Two proposed lower bounds for masses 1, 1 and 1 and charges −1, −1/2 and 5

In the 3D continuum (ħ = 1), three particles with masses 1, 1 and 1 and charges −1, −1/2 and 5 have
H = p₁²/2 + p₂²/2 + p₃²/2 + 1/(2r₁₂) − 5/r₁₃ − 5/(2r₂₃).
E is the bottom of the spectrum at zero total momentum, with no exchange symmetry imposed.
Test these claims.
(a) Particle 1 has at least −25/4, and screens particle 2's attraction from 5/2 to 2, so E ≥ −25/4 − (1/2)·2²/2.
(b) p₃² = (p₁ + p₂)² ≤ 2p₁² + 2p₂² decouples the particles, with masses 1/3 and 1/3. Dropping the repulsion, E ≥ −(1/3)·5²/2 − (1/3)·(5/2)²/2.

Final and intermediate bounds are rounded outwards (lower ones down, upper ones up), with their coefficients rounded in the safe direction. The gap comes from the printed bounds.

1. A trial state. Any state's mean energy bounds E from above. Put r₁₂ = x + y, r₁₃ = x + z, r₂₃ = y + z, with volume r₁₂r₁₃r₂₃ dx dy dz. For the weight exp(−αx − βy − γz), let Π = αβγ. In units of 1/Π³, the overlap (the integral of 1) is 2(α + β + γ)(αβ + αγ + βγ) − 4Π, and the integral of 1/r₁₂ is 2α²β² + (α + β + γ)Π. By parts, ψ = e^(−F) has ⟨p²⟩ = ⟨∇²F⟩/2. Take ψ = exp(−r₁₂ − 11r₁₃/2 − 2r₂₃).
ψ² has (α, β, γ) = (13, 6, 15), Π = 1170 and overlap 2·34·363 − 4·1170 = 20004. 1/r₁₂ gives 2·78² + 39780 = 51948, 1/r₁₃ gives 2·195² + 39780 = 115830 and 1/r₂₃ gives 2·90² + 39780 = 55980.
Then p₁² gives 51948 + (11/2)·115830 = 689013, p₂² gives 51948 + 2·55980 = 163908 and p₃² gives (11/2)·115830 + 2·55980 = 749025. The kinetic energy is (1/2)·689013 + (1/2)·163908 + (1/2)·749025 = 800973 and the net attraction is −(1/2)·51948 + 5·115830 + (5/2)·55980 = 693126.
Multiplying the exponents by λ gives ⟨H⟩ ≤ 40.0407λ² − 34.6493λ. At λ ≈ 0.4327, E ≤ −34.6493²/(4·40.0407) ≤ −7.4959.

2. A bound that holds. Since p₃² = (p₁ + p₂)² = p₁²/5 − p₂²/4 + (5/4)(0.8p₁ + p₂)², the kinetic energy is at least that of masses 5/6 and 4/3 around a fixed centre. Without 1/(2r₁₂) the ground state is exp(−25r₁₃/6 − 10r₂₃/3), at −125/12 − 25/6 = −175/12, and the next level is 25/8 higher. The bare ground state has ⟨r₁₂⟩ = 3/(25/3) + 3/(20/3) − (3·(25/6)² + 7·(25/6)·(10/3) + 3·(10/3)²)/(2·(15/2)³) ≤ 0.5936, so by Cauchy–Schwarz 1/(2r₁₂) is at least (1/2)/0.5936 times its projector. That lifts this one state and leaves the next level where it is.
E ≥ −175/12 + min((1/2)/0.5936, 25/8) ≥ −13.7411.

3. The claims.
(a) comes to −7.25, and is false: the trial state lies at least 0.2459 below it. By Newton's theorem 1/(2r₂₃) is the most that a spherical cloud can repel, so this is an upper bound.
(b) comes to −5.2084 (rounded down), and is false: the trial state lies at least 2.2875 below it. That raises the kinetic energy, where a lower bound has to lower it.

Result: −13.7411 ≤ E ≤ −7.4959. The gap is 83.3% of the trial state's total binding, 7.4959.